Zero-point isotope shift between ⁷²Ge³²S and ⁷⁴Ge³²S

The ¹Σ⁺ state of ⁷²Ge³²S, not rotating, is modelled in cm⁻¹ on the whole line by

H = −1.713709 d²/dx² + V, V = 48670y² + 300y³ + 1600y⁴ − 1000y⁵, y = 1 − e⁻ˣ < 1.

Here x = 1.5(r − 2.029) for a bond length r in Å, and the reduced mass 22.13308 u gives the kinetic coefficient K = 1.713709. V was fitted to CCSD(T)/def2-TZVPP energies from 1.83 to 2.31 Å (rms error 1 cm⁻¹ about its unrounded minimum) and made to keep a single well outside that range; the rounded numbers define H.

For ⁷⁴Ge³²S (reduced mass 22.31883 u) V is the same and K = 1.699447. With E(K) the lowest eigenvalue, bound Δ = E(1.713709) − E(1.699447), and the rms spread of r in ⁷²Ge³²S. All claims are about this model, not about experiment.

Bounds, including derived ones and any figure marked "at least", are rounded outwards (lower ones down, upper ones up). Percentages of Δ come from the printed bounds, and ⟨V⟩ is the printed upper bound less the kinetic energy.

Sturm's theorem gives V ≥ 48668(y + 1×10⁻⁵)² − 0.02, a Morse curve, so at each K used below

E(K) ≥ 1.00001√(48668K) − K/4 − 0.02.

This is 288.3498 for ⁷²Ge³²S and 287.1491 for ⁷⁴Ge³²S. The state exp(−px − be⁻ˣ) has kinetic energy Kp/2. For ⁷²Ge³²S, p = 168.1 and b = 168.6 give 144.0372415 and ⟨V⟩ ≈ 144.3806057, so E ≤ 288.4178472, with energy variance 0.03618. For ⁷⁴Ge³²S, p = 168.8 and b = 169.3 give 143.4333268 and ⟨V⟩ ≈ 143.7834542, so E ≤ 287.2167810, with energy variance 0.03394. From V ≥ 48700y² − 1, the next levels are at least 861.8 and 858.2. Temple's inequality subtracts 0.03618/573.38 and 0.03394/570.98, leaving the lower bounds 288.4177840 and 287.2167214.

Subtracting gives 1.13 ≤ Δ ≤ 1.27 with the Morse bound. But H is linear in K, so E(K) is concave, and the slope Δ/0.014262 lies between those of chords reaching a distance h further out on either side, to fictitious masses. Errors in E are then multiplied by 0.014262/h, while curvature costs more as h grows. With h = 0.07, the Morse formula gives E(1.783709) ≥ 294.1716 and E(1.629447) ≥ 281.1814, so

(294.1716 − 288.4178472)/0.07 ≤ Δ/0.014262 ≤ (287.216781 − 281.1814)/0.07, or 1.172 ≤ Δ ≤ 1.230.

The table repeats this with three grades of bound on E, each also calculated at the fictitious masses. The last multiplies the trial state by a sextic in y (4 ms per mass), which gives [288.4178066, 288.4178067] and [287.2167419, 287.2167420] for the two real ones.

Δ from | Morse | Temple | Temple, 7 functions
subtraction | [1.13, 1.27] | [1.20100, 1.20113] | [1.2010646, 1.2010648]
h = 0.8 | [1.08, 1.40] | [1.08, 1.40] | [1.08, 1.40]
h = 0.3 | [1.14, 1.27] | [1.15, 1.27] | [1.15, 1.27]
h = 0.07 | [1.172, 1.230] | [1.186, 1.217] | [1.186, 1.217]
h = 0.02 | [1.14, 1.26] | [1.195, 1.208] | [1.195, 1.208]
h = 0.003 | [0.87, 1.53] | [1.1977, 1.2044] | [1.1980, 1.2042]

With the Morse bound, chords at h = 0.07 narrow the width from 12% of Δ to 4.8%. With Temple's, subtraction (0.011% of Δ) beats the best chords (0.56%, at h = 0.003). With 7 functions, subtraction (1.7×10⁻⁵% of Δ) beats the best chords (0.52%, at h = 0.003). The table's best ends give 1.2010646 ≤ Δ ≤ 1.2010648 cm⁻¹. The harmonic rule √48670·(√1.713709 − √1.699447) = 1.204256 is too high by at least 0.0031; less the Morse term 0.014262/4 it is 1.200691, too low by at least 0.00037.

The slope dE/dK is ⟨−d²/dx²⟩. Chords to K = 1.713709 ± 0.002, with 11 functions, put it between 84.013 and 84.063, so Heisenberg's inequality gives Var x ≥ 1/(4·84.063). In the other direction, the sum rule Σₙ(Eₙ − E₀)|x₀ₙ|² = 1.713709 gives Var x ≤ 1.713709/(E₁ − E₀). From V ≥ 48700y² − 1, E₂ ≥ 1432, and Lehmann's method with 10 functions proves E₁ − E₀ ≥ 574.373. Dividing by the scale 1.5 Å⁻¹, the rms spread of r in ⁷²Ge³²S lies in [3.6356, 3.6415] pm. A grid solution has 3.6388 pm, with 0.29% of the sum rule beyond n = 1 (both uncertified). The harmonic value 3.63130 pm is too low by at least 0.0042 pm.

Gaps and ratios use the printed bounds unless stated. Intermediate decimals and uncertified values are each rounded from full precision.